Temple's bound for an excited level of HeH₄⁵⁺ as a piece of the body-centred cubic lattice

Nuclei 1–5, of charges 1, 1, 2, 1, 1, are fixed at (0,0,1), (1,1,0), (1,1,2), (2,2,1) and (2,2,3), in units of 2.5/√3. An electron in ℝ³, at distances r₁, …, r₅ from them, has H = −½Δ − 1/r₁ − 1/r₂ − 2/r₃ − 1/r₄ − 1/r₅ in atomic units. We enclose the lowest level E that transforms like x−y under Cs, about the centroid, from a trial function's mean ⟨H⟩ and variance σ².

Bounds are rounded outwards (lower ones down, upper ones up), and gaps come from the printed numbers. Each basis's ⟨H⟩ and Eckart's numerator are rounded up, and ρ and Eckart's denominator down.

The point group is Cs, and no two sites are equivalent. The distances, which the sums use unrounded, are
site | to 1 | to 2 | to 3 | to 4 | to 5 | others' charge/distance, summed
1 | 0 | 2.5 | 2.5 | 4.08 | 5 | 1.64
2 | 2.5 | 0 | 2.89 | 2.5 | 4.79 | 1.70
3 | 2.5 | 2.89 | 0 | 2.5 | 2.5 | 1.55
4 | 4.08 | 2.5 | 2.5 | 0 | 2.89 | 1.79
5 | 5 | 4.79 | 2.5 | 2.89 | 0 | 1.56

All trial functions below have E's symmetry. If ρ is at most the next level of that symmetry, then ⟨(H−E)(H−ρ)⟩ ≥ 0, so E ≥ ⟨H⟩ − σ²/(ρ − ⟨H⟩) once ⟨H⟩ < ρ. Birman–Schwinger with N Sturmian shells on each of the 5 sites and a bounded tail certifies these floors under the first three such levels:
N | lowest | second | third | time
2 | −2.73 | −2.38 | −2.36 | 20 ms
4 | −1.93 | −1.51 | −1.46 | 20 ms
6 | −1.88 | −1.43 | −1.39 | 60 ms
8 | −1.87 | −1.42 | −1.38 | 0.2 s
12 | −1.867 | −1.414 | −1.377 | 3.3 s
So take ρ = −1.42.

Now give each site Gaussians with exponents 0.015×2.5ʲ, j = 0–16 for p, 0–7 for d and 2–5 for f, and keep their combinations of that symmetry; the interval integrals take 8.5 s. Temple uses the Ritz vector, and Lehmann's bound is Temple's maximized over the basis, which grows in j or in angular momentum, whichever gives the smaller σ². The split is the percentage of σ² within 0.1 of a site, from 0.1 to 1, and beyond 1 (uncertified).
basis | size | ⟨H⟩ | σ² ≤ | split | Temple | Lehmann | its gap/(−E)
p, j≤4 | 25 | −1.833 | 0.0832 | 1/57/42 | −2.04 | −2.01 | 9.5%
p, j≤6 | 35 | −1.8411 | 0.0365 | 3/24/73 | −1.928 | −1.914 | 3.9%
pd, j≤6 | 105 | −1.8645 | 0.0108 | 10/54/36 | −1.889 | −1.887 | 1.2%
pd, j≤8 | 125 | −1.86463 | 0.00494 | 7/15/78 | −1.8758 | −1.8739 | 0.50%
pdf, j≤8 | 185 | −1.86579 | 0.000833 | 48/22/30 | −1.8677 | −1.8676 | 0.097%
pdf, j≤11 | 200 | −1.865795 | 0.000332 | 5/19/76 | −1.86654 | −1.86638 | 0.031%
pdf, j≤16 | 225 | −1.865795 | 0.000328 | 3/20/77 | −1.86654 | −1.86636 | 0.030%
In the last row Temple's bound is 0.000328/0.446 ≈ 0.00074 under ⟨H⟩, and beats the Sturmian floor −1.867.

Raising the top exponent from 23 to 358 divides σ² by 2.5 and lifts Temple's bound by 0.0012, while the unrounded ⟨H⟩ moves by 1×10⁻⁶.

Leaving out some of the 225 functions moves the two unrounded bounds as follows:
left out | ⟨H⟩ rises by | Lehmann falls by
j>8 | 1.3×10⁻⁶ | 0.0012
exponents up to 0.0375 | 1.8×10⁻⁶ | 1.2×10⁻⁵
d | 0.013 | 0.014
f | 0.0012 | 0.0062
those on {1} | 0.00057 | 0.0013
those on {2} | 0.0012 | 0.0015
those on {3} | 0.059 | 0.083
those on {4} | 0.0019 | 0.0049
those on {5} | 0.00040 | 0.0011

The second level's floor from N = 2, −2.38, is under E itself and can't serve as ρ. With ρ = −1.51 from N = 4, Temple's last gap would be 0.00092 in place of 0.00074. Lehmann's method with two levels under ρ = −1.38 gives E ≥ −1.86631. Its floor for the second level of this symmetry is no better than the Sturmian one, which, with the second Ritz value, puts that level in [−1.41400, −1.41346], which is [0.4517, 0.4529] above E. By Eckart's inequality, at most (⟨H⟩ − E)/(ρ − E) ≤ 0.00052/0.446 ≤ 0.0012 of the last Ritz vector's squared norm lies outside the true state. Altogether −1.86631 ≤ E ≤ −1.865795.